A renormalized lower bound for the spin-½ Heisenberg chain with a three-spin term

Each site n ∈ ℤ has a spin Sₙ of length ½ (ħ = 1), and

H = Σₙ [Sₙ·Sₙ₊₁ + 3 (SˣₙSᶻₙ₊₁Sˣₙ₊₂ + SʸₙSᶻₙ₊₁Sʸₙ₊₂)].

Bound the ground-state energy per site, e, by consistent marginals that a matrix-product tensor compresses.

Bounds are rounded outwards (lower ones down, upper ones up). Gaps come from the printed numbers.

Turning every second spin by π about z makes the summand −SˣₙSˣₙ₊₁ − SʸₙSʸₙ₊₁ + SᶻₙSᶻₙ₊₁ + 3 (SˣₙSᶻₙ₊₁Sˣₙ₊₂ + SʸₙSᶻₙ₊₁Sʸₙ₊₂), and all below is in that frame. Take the matrix-product state with A(↑) = [[−5, −4], [4, 0]] and A(↓) = [[7, −3], [3, 2]]. On the entries 11, 12, 22 of a symmetric M, its transfer map M → ΣAMAᵀ is [[74, −2, 25], [1, −11, −6], [25, 12, 4]], with leading eigenvalue 82.00. Contracting with the left and right fixed points [[0.758, 0.007], [0.007, 0.242]] and [[0.758, −0.007], [−0.007, 0.242]] (shown rounded) gives ⟨SˣₙSˣₙ₊₁⟩ = 0.1415, ⟨SʸₙSʸₙ₊₁⟩ = 0.1395, ⟨SᶻₙSᶻₙ₊₁⟩ = −0.0837, ⟨SˣₙSᶻₙ₊₁Sˣₙ₊₂⟩ = −0.0466 and ⟨SʸₙSᶻₙ₊₁Sʸₙ₊₂⟩ = −0.0060, so e ≤ −0.522. Bond dimension χ = 48 gives e ≤ −0.560. The best product state found has −0.320, which puts the correlation energy at about 0.240. Gaps to −0.560, in brackets below, are fractions of that.

Minimizing the energy over density matrices of a window whose left and right marginals agree gives e ≥ −0.917 on 3 sites (149%), −0.75001 on 4 (79%), −0.638 on 5 (33%), −0.618 on 6 (24%), −0.612 on 7 (22%) and −0.594 on 8 (14%), the last in 11 s.

Beyond six sites, keep only ω = (1⊗W⊗1)ρ(1⊗W⊗1)ᵀ, of side 4χ², where W sends the inner spins to the product of their matrices: ↑↑ → [[9, 20], [−20, −16]], ↑↓ → [[−47, 7], [28, −12]], ↓↑ → [[−47, −28], [−7, −12]], ↓↓ → [[40, −27], [27, −5]], and so on. If R and L multiply in one more spin's matrix on the right and on the left, the next length's ω′ ⪰ 0 has tr_right ω′ = (1⊗R)ω(1⊗R)ᵀ and tr_left ω′ = (L⊗1)ω(L⊗1)ᵀ. The state is also averaged over the rotation by π about z, which the six-site ρ must respect. The true state meets all these conditions whatever the tensor, so each entry below is a lower bound on e. A column ends when it stalls, closes the gap or grows costly.

sites | side of ρ | the tensor above | a χ = 3 tensor with energy −0.534 | a χ = 4 tensor with energy −0.539
8 | 256 | −0.605 (19%), 0.09 s | −0.598 (16%), 0.2 s | −0.596 (15%), 2 s
12 | 4096 | −0.605 (19%), 0.1 s | −0.594 (14%), 0.8 s | −0.586 (11%), 8 s
16 | 65536 | not run | −0.594 (14%), 2 s | −0.585 (10%), 15 s
24 | 2²⁴ | not run | not run | −0.585 (10%), 32 s

Compression leaves a gap of 0.025 at best in this table, 1.4 times smaller than the 0.034 of eight full sites. A random χ = 2 tensor gives −0.614 (23%) on 12 sites. Altogether −0.585 ≤ e ≤ −0.560. The lower bound comes from the table's entry for 24 sites and χ = 4, and the upper from the state with χ = 48, by separate certificates that are not printed.

uncertified mean, in the turned frame | optimum on 24 sites, χ = 4 | a trial state of large χ
SˣₙSˣₙ₊₁ | 0.0734 | 0.0805
SʸₙSʸₙ₊₁ | 0.0739 | 0.0813
SᶻₙSᶻₙ₊₁ | −0.0384 | −0.0429
SˣₙSᶻₙ₊₁Sˣₙ₊₂ | −0.0664 | −0.0611
SʸₙSᶻₙ₊₁Sʸₙ₊₂ | −0.0665 | −0.0576